Ten impenetrable particles of unequal masses

Point particles of masses 1, 6, 6, 4, 1, 6, 2, 2, 4 and 4 keep that order in a hard box of length 1. H = −Σ(1/mᵢ)∂ᵢ², and ψ vanishes at every contact, so this is a billiard in a 10-simplex. Bound its ground energy E, in units of π².

Bounds are rounded outwards (lower ones down, upper ones up). Percentages come from the printed bounds.

Equal masses m are free fermions with E = 385/m, and adding mass lowers E, so 385/6 ≤ E ≤ 385.

Let s₀, …, s₁₀ be the gaps. Their product φ is positive, and its local energy Hφ/φ, whose minimum is a lower bound (Barta), is 2/(s₀s₁) + 1/(3s₁s₂) + 1/(3s₂s₃) + 1/(2s₃s₄) + 2/(s₄s₅) + 1/(3s₅s₆) + 1/(s₆s₇) + 1/(s₇s₈) + 1/(2s₈s₉) + 1/(2s₉s₁₀). Apply AM–GM with the weights (8, 2, 3, 3, 7, 2, 5, 5, 3, 5)/43. The resulting monomial is least at s = (8, 10, 5, 6, 10, 9, 7, 10, 8, 8, 5)/86, so π²E ≥ 8×43³/(5¹⁰·6⁶·7¹⁴·8³²·9⁹·10⁴⁰·12¹⁰·18³·20⁵)^(1/43), or E ≥ 93.55.

Dropping the kinetic energy of every (k + 1)-th particle turns it into a wall that may stand anywhere. A block between walls costs e/length², and by Hölder the blocks together cost at least (Σ∛e)³. Unequal blocks are triangles and tetrahedra, certified by finite elements. Their e and all cube roots are rounded down.

k | frozen particles | blocks' masses and e | cost
1 | 1, 3, 5, 7, 9 | (6) 1/6; (4) 1/4; (6) 1/6; (2) 1/2; (4) 1/4 | (0.550 + 0.629 + 0.550 + 0.793 + 0.629)³ ≥ 31.28
1 | 2, 4, 6, 8, 10 | (1) 1; (6) 1/6; (1) 1; (2) 1/2; (4) 1/4 | (1 + 0.550 + 1 + 0.793 + 0.629)³ ≥ 62.66
2 | 1, 4, 7, 10 | (6, 6) 5/6; (1, 6) 2.475; (2, 4) 1.821 | (0.941 + 1.352 + 1.221)³ ≥ 43.39
2 | 2, 5, 8 | (1) 1; (6, 4) 1.031; (6, 2) 1.555; (4, 4) 5/4 | (1 + 1.010 + 1.158 + 1.077)³ ≥ 76.49
2 | 3, 6, 9 | (1, 6) 2.475; (4, 1) 2.812; (2, 2) 5/2; (4) 1/4 | (1.352 + 1.411 + 1.357 + 0.629)³ ≥ 107.1
3 | 1, 5, 9 | (6, 6, 4) 2.713; (6, 2, 2) 5.063; (4) 1/4 | (1.394 + 1.717 + 0.629)³ ≥ 52.31
3 | 2, 6, 10 | (1) 1; (6, 4, 1) 5.678; (2, 2, 4) 5.629 | (1 + 1.784 + 1.778)³ ≥ 94.94
3 | 3, 7 | (1, 6) 2.475; (4, 1, 6) 5.466; (2, 4, 4) 4.581 | (1.352 + 1.761 + 1.660)³ ≥ 108.7
3 | 4, 8 | (1, 6, 6) 5.220; (1, 6, 2) 7.398; (4, 4) 5/4 | (1.734 + 1.948 + 1.077)³ ≥ 107.7

Each particle moves in k of its k + 1 rows, so E ≥ 31.28 + 62.66 ≥ 93.94, E ≥ (43.39 + 76.49 + 107.1)/2 ≥ 113.4 and E ≥ (52.31 + 94.94 + 108.7 + 107.7)/3 ≥ 121.2. From above, try Πsᵃ, with a power a for each gap.

gap | adjacent Σ1/m | a | Σ(1/m)/(2a − 1) | mean s
s₀ | 1 | 7/4 | 2/5 | 4.5/44 = 0.102
s₁ | 1 + 1/6 = 7/6 | 7/4 | 7/15 | 4.5/44 = 0.102
s₂ | 1/6 + 1/6 = 1/3 | 5/4 | 2/9 | 3.5/44 = 0.080
s₃ | 1/6 + 1/4 = 5/12 | 5/4 | 5/18 | 3.5/44 = 0.080
s₄ | 1/4 + 1 = 5/4 | 7/4 | 1/2 | 4.5/44 = 0.102
s₅ | 1 + 1/6 = 7/6 | 7/4 | 7/15 | 4.5/44 = 0.102
s₆ | 1/6 + 1/2 = 2/3 | 3/2 | 1/3 | 4/44 = 0.091
s₇ | 1/2 + 1/2 = 1 | 7/4 | 2/5 | 4.5/44 = 0.102
s₈ | 1/2 + 1/4 = 3/4 | 3/2 | 3/8 | 4/44 = 0.091
s₉ | 1/4 + 1/4 = 1/2 | 5/4 | 1/3 | 3.5/44 = 0.080
s₁₀ | 1/4 | 1 | 1/4 | 3/44 = 0.068

With Σ(2a + 1) = 44 and the fourth column's sum, Dirichlet's integral gives π²E ≤ 43×42×(161/40)/4. A polynomial factor improves on it:

degree | terms | E ≤ | excess over 121.2 | time
0 | 1 | 184.2 | 52% | 10 ms
1 | 11 | 182.5 | 51% | 10 ms
2 | 66 | 166.6 | 37% | 20 ms
3 | 286 | 162.7 | 34% | 0.2 s

So 121.2 ≤ E ≤ 162.7, where the lower bound is that of k = 3. The last trial state has the mean gaps (0.100, 0.105, 0.072, 0.077, 0.109, 0.107, 0.090, 0.103, 0.092, 0.080, 0.065).